Ground-state bootstrap of a soft mode with two components

On the whole of ℝ², with ħ = 1, H = ½(p_x² + p_y²) + V and
  V = −(x² + y²) + (x² + y²)² − x²y².
Bound the ground energy E₀ on both sides.

Bounds, including derived ones, are rounded outwards (lower ones down, upper ones up). Widths and growth factors come from the printed numbers, and keep two significant digits.

Expanded, V = x⁴ + x²y² + y⁴ − x² − y². The ground state is invariant under y → −y, x → −x and (x, y) → (y, x). The partial derivatives of V are
  V_x = 4x³ + 2xy² − 2x
  V_y = 2x²y + 4y³ − 2y
Stationarity, ⟨[H, O]⟩ = 0, gives
  O = xp_x: ⟨p_x²⟩ = 4⟨x⁴⟩ + 2⟨x²y²⟩ − 2⟨x²⟩
So E₀ = ⟨ε⟩, with ε = 3x⁴ + 3x²y² + 3y⁴ − 2x² − 2y².

Every state has ⟨O†O⟩ ≥ 0, and the ground state also has ⟨O†[H, O]⟩ ≥ 0, as O cannot lower its energy. For O = ∂_x + W, with a polynomial W, these are ⟨P⟩ ≥ 0 and ⟨N⟩ ≥ 0, where
  P = xV_x + W² − W_x, N = ½V_xx − 2WV_x + 0.5|∇W|², and likewise in the other variables.

From below:
  O = ∂_x + x: P₁ = 4x⁴ + 2x²y² − x² − 1
  O = ∂_y + y: P₂ = 2x²y² + 4y⁴ − y² − 1
  ε − 0.5P₁ − 0.5P₂ = x⁴ + x²y² + y⁴ − 1.5x² − 1.5y² + 1
This equals 0.23 + vᵀGv, where the positive pivots of G's Gaussian elimination show that it is a sum of squares:
  v = (y², x², 1), G = [1, 0.5, −0.75; 0.5, 1, −0.75; −0.75, −0.75, 0.77], pivots ≈ 1.0, 0.75, 0.020
Hence E₀ ≥ 0.23.

From above:
  O = ∂_x + 2.7x: N₃ = −21.6x⁴ − 10.8x²y² + 16.8x² + y² + 2.645
  O = ∂_y + 2.7y: N₄ = −10.8x²y² − 21.6y⁴ + x² + 16.8y² + 2.645
  −ε − 0.16N₃ − 0.16N₄ = 0.456x⁴ + 0.456x²y² + 0.456y⁴ − 0.848x² − 0.848y² − 0.8464
This equals −1.4 + vᵀGv:
  v = (y², x², 1), G = [0.456, 0.228, −0.424; 0.228, 0.456, −0.424; −0.424, −0.424, 0.5536], pivots ≈ 0.46, 0.34, 0.028
Hence E₀ ≤ 1.4.

From below:
  O = ∂_x + 0.56x + 0.74x³ + 0.38xy²: P₅ = 0.5476x⁶ + 0.5624x⁴y² + 0.1444x²y⁴ + 4.8288x⁴ + 2.4256x²y² − 3.9064x² − 0.38y² − 0.56
  O = ∂_x + 0.56x + 0.74x³ + 0.38xy²: N₆ = −5.92x⁶ − 6x⁴y² − 1.52x²y⁴ + 0.9442x⁴ + 0.4124x²y² + 0.0722y⁴ + 9.4832x² + 1.2128y² − 0.8432
  O = ∂_y + 0.56y + 0.38x²y + 0.74y³: P₇ = 0.1444x⁴y² + 0.5624x²y⁴ + 0.5476y⁶ + 2.4256x²y² + 4.8288y⁴ − 0.38x² − 3.9064y² − 0.56
  O = ∂_y + 0.56y + 0.38x²y + 0.74y³: N₈ = −1.52x⁴y² − 6x²y⁴ − 5.92y⁶ + 0.0722x⁴ + 0.4124x²y² + 0.9442y⁴ + 1.2128x² + 9.4832y² − 0.8432
  ε − 0.61P₅ − 0.0572N₆ − 0.61P₇ − 0.0572N₈ = 0.004588x⁶ − 0.001004x⁴y² − 0.001004x²y⁴ + 0.004588y⁶ − 0.00370608x⁴ − 0.00641056x²y² − 0.00370608y⁴ + 0.0028928x² + 0.0028928y² + 0.77966208
This equals 0.778 + Σ vᵀGv:
  v = (y², 1), G = [0.00101392, −0.0010186; −0.0010186, 0.00166208], pivots ≈ 0.0010, 6.4×10⁻⁴
  v = (xy², x³, x), G = [0.003716, −0.002812, −0.00090528; −0.002812, 0.004588, −0.00185304; −0.00090528, −0.00185304, 0.0028928], pivots ≈ 0.0037, 0.0025, 5.4×10⁻⁵
  v = (y³, x²y, y), G = [0.004588, −0.00236, −0.00236; −0.00236, 0.00462, −0.0023; −0.00236, −0.0023, 0.00493], pivots ≈ 0.0046, 0.0034, 9.1×10⁻⁵
Hence E₀ ≥ 0.778.

Give weight 1 to x and y and weight 2 to each momentum. Both conditions, for all O up to a total weight, and stationarity, for products of two such O, form a semidefinite program in the moments. Its least and greatest ⟨H⟩ bound E₀, and its duals are checked exactly. The width between the bounds is relative to the zero-point energy, E₀ − min V ≈ 1.14.

constraints | free moments | lower | upper | width | seconds
⟨V⟩ with position moments only | 3 | −0.3334 | none | — | 0.01
weight 2, without ⟨O†[H, O]⟩ ≥ 0 | 3 | 0.249 | none | — | 0.02
weight 2 (8 operators) | 3 | 0.249 | 1.369 | 0.98 | 0.03
weight 3 (16 operators) | 6 | 0.7922 | 0.919 | 0.11 | 0.05
weight 4 (30 operators) | 10 | 0.802161 | 0.8058 | 0.0032 | 0.08
weight 5 (50 operators) | 15 | 0.80223540 | 0.8022449 | 8.3×10⁻⁶ | 0.1
weight 6 (80 operators) | 21 | 0.80223566 | 0.80223577 | 9.6×10⁻⁸ | 0.4

Trial states give E₀ ≤ 0.8067 (Hartree product) and E₀ ≤ 0.80223568 (44 oscillator states a variable). The bootstrap's upper bound passes the first at weight 4.

With constraints left out at weight 4, each bound's distance from the opposite end of the best interval, [0.80223566, 0.80223568], grows by the factor in brackets:

restriction | lower | upper
no product of two momenta | 0.80163 (×8.1) | 0.8059 (×1.0)
no O above weight 2 mixes variables | 0.791 (×150) | 0.846 (×12)
⟨O†O⟩ only without momenta | 0.327 (×6400) | 0.990 (×53)
⟨O†[H, O]⟩ ≥ 0 only to weight 3, stationarity kept | 0.7922 (×130) | 0.919 (×33)
⟨O†O⟩ only to weight 3 | 0.7928 (×130) | 0.853 (×14)

The same constraints bound other means. The further columns are uncertified.

mean of | certified at weight 4 | a loose optimum at weight 2, without ⟨O†[H, O]⟩ ≥ 0 | Hartree product state
x² | [0.3424, 0.3455] | 0.50 | 0.34
x²y² | [0.1087, 0.1116] | 0.25 | 0.12
x⁴ | [0.3074, 0.3090] | 0.25 | 0.30
p_x² | [0.7646, 0.7666] | 0.50 | 0.77

The covariance of x² and y² is in [−0.0107, −0.0056], so they are anticorrelated. The variance of x is at least 0.342, so the dipole sum rule makes its polarizability at least 4 × 0.342² ≥ 0.467. The harmonic approximation min V + ½Σω, with min V ≈ −0.333 and ω ≈ 1.15, 2, gives 1.242, which is provably too high.